²⁸Si in the p1/2–s1/2–d5/2 shell model with a Gaussian force, spin 2

²⁸Si is modelled as eight protons and eight neutrons outside an inert ¹²C core, in the finite basis of the orbits 0p1/2, 1s1/2 and 0d5/2 at ε = 0, 3.1 and 3.9 MeV. They interact only through the force v exp(−r₁₂²/(0.6 b)²), for oscillator orbitals of length b, with v = −60, −60, 12 and 12 MeV in triplet-even, singlet-even, triplet-odd and singlet-odd states. Bound E, the lowest of the 71 levels with spin I = 2 and either parity.

After allowing for any numerical error, bounds are rounded outwards (lower ones down, upper ones up). Gaps come from the printed numbers, and each set of other percentages is rounded to sum to 100%.

Diagonal elements of the interaction V, in MeV:
p1/2–p1/2, J = 0, 1: −1.18, −1.47
p1/2–s1/2, J = 0, 1: −1.64, −1.05 (T = 0) and 0.15, −0.45 (T = 1)
p1/2–d5/2, J = 2, 3: −1.72, −1.21 (T = 0) and 0.10, −0.86 (T = 1)
s1/2–s1/2, J = 0, 1: −1.68, −1.68
s1/2–d5/2, J = 2, 3: −0.43, −1.19 (T = 0) and −0.68, 0.09 (T = 1)
d5/2–d5/2, J = 0…5: −1.99, −1.05, −0.47, −0.71, −0.23, −1.36
Between J = 0 pairs in p1/2, s1/2, d5/2, V ≈ [−1.18, −0.46, −1.42; −0.46, −1.68, −0.66; −1.42, −0.66, −1.99].

Average over all determinants of protons (p1/2)² (s1/2)² (d5/2)⁴, neutrons (p1/2)² (s1/2)² (d5/2)⁴. Pair counts times means of the unrounded V, isospin 0 then 1, are 3·(−1.470) + 3·(−1.179) for p1/2–p1/2, 4·(−1.197) + 12·(−0.302) for p1/2–s1/2, 8·(−1.424) + 24·(−0.464) for p1/2–d5/2, 3·(−1.683) + 3·(−1.683) for s1/2–s1/2, 8·(−0.873) + 24·(−0.234) for s1/2–d5/2 and (28/3)·(−1.101) + (56/3)·(−0.426) for d5/2–d5/2. With Σε = 43.6, this centroid, taken without regard to spin, is −36.21.

H is the sum over 120 pairs of V + (ε₁ + ε₂)/15, whose lowest eigenvalues, with their (J, T), are at least −3.100 (0⁺, 1), −2.060 (1⁺, 0), −1.465 (2⁻, 0) and −1.439 (0⁻, 0). So E ≥ 120·(−3.100) ≥ −372.00.

Minimizing ⟨H⟩ over two-body density matrices that obey necessary conditions gives a lower bound. Coupled to good angular momentum, the matrix has 30 entries, with ⟨I²⟩ = 6 (which fixes the spin only on average). D, Q and G require ⟨O†O⟩ ≥ 0 for O = aa, a†a† and a†a, and T1 and T2 require ⟨O†O + OO†⟩ ≥ 0 for a†a†a† and a†a†a, in blocks labelled by the rank, parity and isospin of O. Where a row's optimum clearly violates a block not yet imposed, one is named.
conditions | blocks, largest size | E ≥ | gap | violated eigenvalue | time
D | 16, 3 | −282.80 | 6322% | G(1⁺, 0): −20 | 20 ms
DQ | 32, 3 | −45.16 | 133% | G(1⁺, 0): −0.29 | 30 ms
DG | 36, 3 | −44.70 | 121% | Q(3⁺, 0): −0.26 | 30 ms
DQG | 52, 3 | −42.12 | 54% | T2(5/2⁺, 1/2): −0.064 | 40 ms
+T1 | 75, 8 | −42.12 | 54% | T2(5/2⁺, 1/2): −0.064 | 80 ms
+T2 | 102, 24 | −41.32 | 33% | – | 0.2 s
From above, diagonalization in the better parity sector (127 states, 80 ms) gives −40.05. So −41.32 ≤ E ≤ −40.05 MeV, with the lower bound from the +T2 row, whose own certificate isn't printed. Gaps to that upper bound are shares of 3.84 MeV, the trial state's gain below the centroid.

In the trial state, the DQG certificate's squares make up its gap of 2.07 MeV (G 83%, Q 17%). Of its 20 G blocks, these matter most. Listed, from unrounded values, are the lowest eigenvalue at the DQ optimum, the MeV lost if the block is dropped, its squares' value in the trial state, and the main transitions in its leading square.
block | eigenvalue | loss | value | transitions
(0⁺, 1) | 0.07 | 0.52 | 0.005 | 60% d5/2→d5/2, 25% p1/2→p1/2, 15% s1/2→s1/2
(5⁺, 0) | −0.19 | 0.21 | 0.82 | 100% d5/2→d5/2
(2⁺, 0) | −0.24 | 0.20 | 0.24 | 62% d5/2→s1/2, 38% s1/2→d5/2
(3⁻, 0) | −0.10 | 0.15 | 0.10 | 94% d5/2→p1/2, 6% p1/2→d5/2
(3⁺, 0) | −0.24 | 0.076 | 0.38 | 56% d5/2→d5/2, 29% d5/2→s1/2, 15% s1/2→d5/2
(1⁺, 0) | −0.29 | 0.055 | 0.11 | 95% p1/2→p1/2, 5% s1/2→s1/2
(1⁻, 0) | −0.14 | 0.018 | 0.05 | 91% s1/2→p1/2, 9% p1/2→s1/2

The orbits' occupations (uncertified), and the number of pairs in the fullest J = 0 isotriplet:
optimum | p1/2 | s1/2 | d5/2 | pairs
DQ | 3.84 | 3.42 | 8.74 | 5.54
DQG | 3.95 | 3.39 | 8.67 | 3.74
+T1 | 3.95 | 3.39 | 8.67 | 3.74
+T2 | 3.95 | 3.62 | 8.42 | 3.39
diagonalization | 3.97 | 3.51 | 8.51 | 3.01

With ⟨H⟩ ≤ −40.05 added, the last rung proves that the lowest state has, on average, 3.61 to 4.00 nucleons in p1/2, 1.80 to 4.00 in s1/2 and 7.99 to 10.23 in d5/2.